The ground-state spin of Fe₁₀ as a 10-site fragment of the triangular lattice

Sites 1, 3, 4, 7, 8, 10 are Fe³⁺ (s = 5/2); sites 2, 5, 6, 9 are Fe²⁺ (s = 2). H = Σ J Sᵢ·Sⱼ over 11 bonds (model values, cm⁻¹):
J = 40 on 1–3, 3–4, 7–8, 8–10
J = 20 on 1–2, 4–5, 4–6, 5–7, 6–7, 9–10
J = 4 on 5–6
Without diagonalizing, which total spin from 0 to 23 has the least energy E(S)? M is the total Sᶻ.

Bounds, including those in the coupled state's steps, are rounded outwards (lower ones down, upper ones up). Differences and the percentage come from the printed bounds.

Lieb–Mattis fails on the loop 4–5–6–4, with its 3 antiferromagnetic bonds. A best collinear state turns 2, 3, 5, 6, 8, 9 down and frustrates 5–6, for an energy −1616 + 2×16 = −1584 and |M| = 3.

S(A) sums the spins on the sites A, and a ⊗ b → c gives the sizes of two spins and of their sum. In a coupled state Sᵢ acts as gᵢS(A) (projection theorem), with g = 1 at first. Joining A to B adds the energy K times the product S(A)·S(B), where K = Σ J gᵢgⱼ over the bonds between them:
  Align S(1,4) to 5: g = 1/2.
  Align S(2,5,6) to 6: g = 1/3, inner bonds 4×4 = 16.
  S(1,4) with S₃, 5 ⊗ 5/2 → 5/2: product (8.75 − 30 − 8.75)/2 = −15, K = 2×40×(1/2) = 40, energy −600; g scales by (30 − 15)/8.75 = 12/7 and −5/7.
  S(1,3,4) with S(2,5,6), 5/2 ⊗ 6 → 7/2: product (15.75 − 8.75 − 42)/2 = −17.5, K = 3×20×(1/3)×(6/7) = 120/7, energy −300; g scales by (8.75 − 17.5)/15.75 = −5/9 and 14/9.
  S(1…6) with S₈, 7/2 ⊗ 5/2 → 6: product (42 − 15.75 − 8.75)/2 = 8.75, K = 0, energy 0; g scales by (15.75 + 8.75)/42 = 7/12 and 5/12.
  S(1…6,8) with S₇, 6 ⊗ 5/2 → 7/2: product (15.75 − 42 − 8.75)/2 = −17.5, K = 2×20×(49/162) + 40×(5/12) = 2330/81, energy −40775/81; g scales by (42 − 17.5)/15.75 = 14/9 and −5/9.
  S(1…8) with S₉, 7/2 ⊗ 2 → 11/2: product (35.75 − 15.75 − 6)/2 = 7, K = 0, energy 0; g scales by (15.75 + 7)/35.75 = 7/11 and 4/11.
  S(1…9) with S₁₀, 11/2 ⊗ 5/2 → 3: product (12 − 35.75 − 8.75)/2 = −16.25, K = 40×(245/594) + 20×(4/11) = 7060/297, energy < −386.27.
So min E ≤ 16 − 600 − 300 − 40775/81 − 386.27 < −1773.6, with S = 3. A matrix-product state certifies E(3) ≤ −1829.8. Any sector with a lower bound above that is out.

Split H − 57M into solvable pieces, whose minima add up to a lower bound. M′ is a piece's own M:
  5 S₁·S₂ − 12M′ is least at 5/2 ⊗ 2 → 3/2: 5×(−5.5) − 12×(3/2) = −45.5; likewise S₉·S₁₀
  11 S₃·S₄ − 12M′ is least at 5/2 ⊗ 5/2 → 1: 11×(−7.75) − 12×1 = −97.25; likewise S₇·S₈
  15 S₁·S(2,3) − 45M′ is least at 5/2 ⊗ 9/2 → 2: 15×(−13.75) − 45×2 = −296.25; likewise S₁₀·S(8,9)
  25 S₃·S(1,4) is least at 5/2 ⊗ 5 → 5/2: 25×(−15) = −375; likewise S₈·S(7,10)
  3 S₄·S(5,6) − 7M′ is least at 5/2 ⊗ 4 → 3/2: 3×(−12.5) − 7×(3/2) = −48; likewise S₇·S(5,6)
  4 S₄·S(3,5,6) is least at 5/2 ⊗ 13/2 → 4: 4×(−18.75) = −75; likewise S₇·S(5,6,8)
  S(4,5,6)² − 5M′ is least at spin 3/2: 3.75 − 5×(3/2) = −3.75; likewise S(5,6,7)²
  11 S(4,7)·S(5,6) − 33M′ is least at 5 ⊗ 4 → 2: 11×(−22) − 33×2 = −308
Bonds in several pieces get their full J: 15 + 5 = 20 on 1–2; 25 + 15 = 40 on 1–3; 25 + 11 + 4 = 40 on 3–4; 11 + 4 + 3 + 2 = 20 on 4–5; 2×2 = 4 on 5–6 (and bonds equivalent by symmetry). The pieces' fields total 45 + 12 = 57 on 1, 2, 3, 8, 9, 10; 33 + 12 + 7 + 5 = 57 on 4, 7; 33 + 2×7 + 2×5 = 57 on 5, 6. Subtract the squares' s(s+1) terms, 41.5. The sum is −2×45.5 − 2×97.25 − 2×296.25 − 2×375 − 2×48 − 2×75 − 2×3.75 − 308 − 41.5 = −2231, so at M = S, E(S) ≥ −2231 + 57S. That reaches −1829.8 at S ≈ 7.04, and excludes S ≥ 8.

A moment bound minimizes ⟨H⟩ requiring only ⟨O†O⟩ ≥ 0 for spin polynomials O of a given degree (at degree 3, scalars and vectors on connected sites), and that S² acts as S(S+1) in the moments used. Optimality adds two facts about a sector's lowest state: ⟨[H, Sᵢ·Sⱼ×Sₖ]⟩ = 0, and ⟨[O, [H, O]]⟩ ≥ 0 for O = Σ c Sᵢ·Sⱼ. Certified bounds on E(S) (costs are for S = 3), with a dash where one wasn't run:
S | multiplets | degree 1 (21 moments, <0.1 s) ≥ | degree 2 (408, 0.2 s) ≥ | + optimality (408, 0.6 s) ≥ | + degree 3 (787, 1 s) ≥ | trial ≤
0 | 41,200 | −2101.2 | −1756.7 | – | – | –
1 | 119,340 | −2159.8 | −1786.6 | – | – | –
2 | 185,400 | −2197.9 | −1811.9 | −1810.2 | −1806.8 | −1805.0
3 | 233,500 | −2232.2 | −1834.1 | −1832.9 | −1830.3 | −1829.8
4 | 260,520 | −2221.9 | −1795.7 | −1793.9 | −1790.0 | −1787.6
5 | 266,360 | −2173.7 | −1745.5 | – | – | –
6 | 253,626 | −2115.6 | −1684.8 | – | – | –
7 | 226,854 | −2047.4 | −1613.5 | – | – | –
The spins not listed are already excluded.

Degree 1 removes none; degree 2 removes S = 0, 1, 2 and 4 to 7. E(3) is enclosed to 0.5 cm⁻¹ (0.027% of 1829.8). So the ground state has S = 3, as the collinear state suggests. The lowest level of another spin lies between −1806.8 + 1829.8 = 23 and −1805 + 1830.3 = 25.3 cm⁻¹ higher.

Uncertified mean ⟨Sᶻᵢ⟩ at M = S = 3 in the last relaxation (trial state in brackets): −1.67 (−1.68) on {1,10}, 1.64 (1.64) on {2,9}, 1.69 (1.69) on {3,8}, −1.72 (−1.73) on {4,7}, 1.57 (1.57) on {5,6}. Over all sites they add up to M, apart from rounding.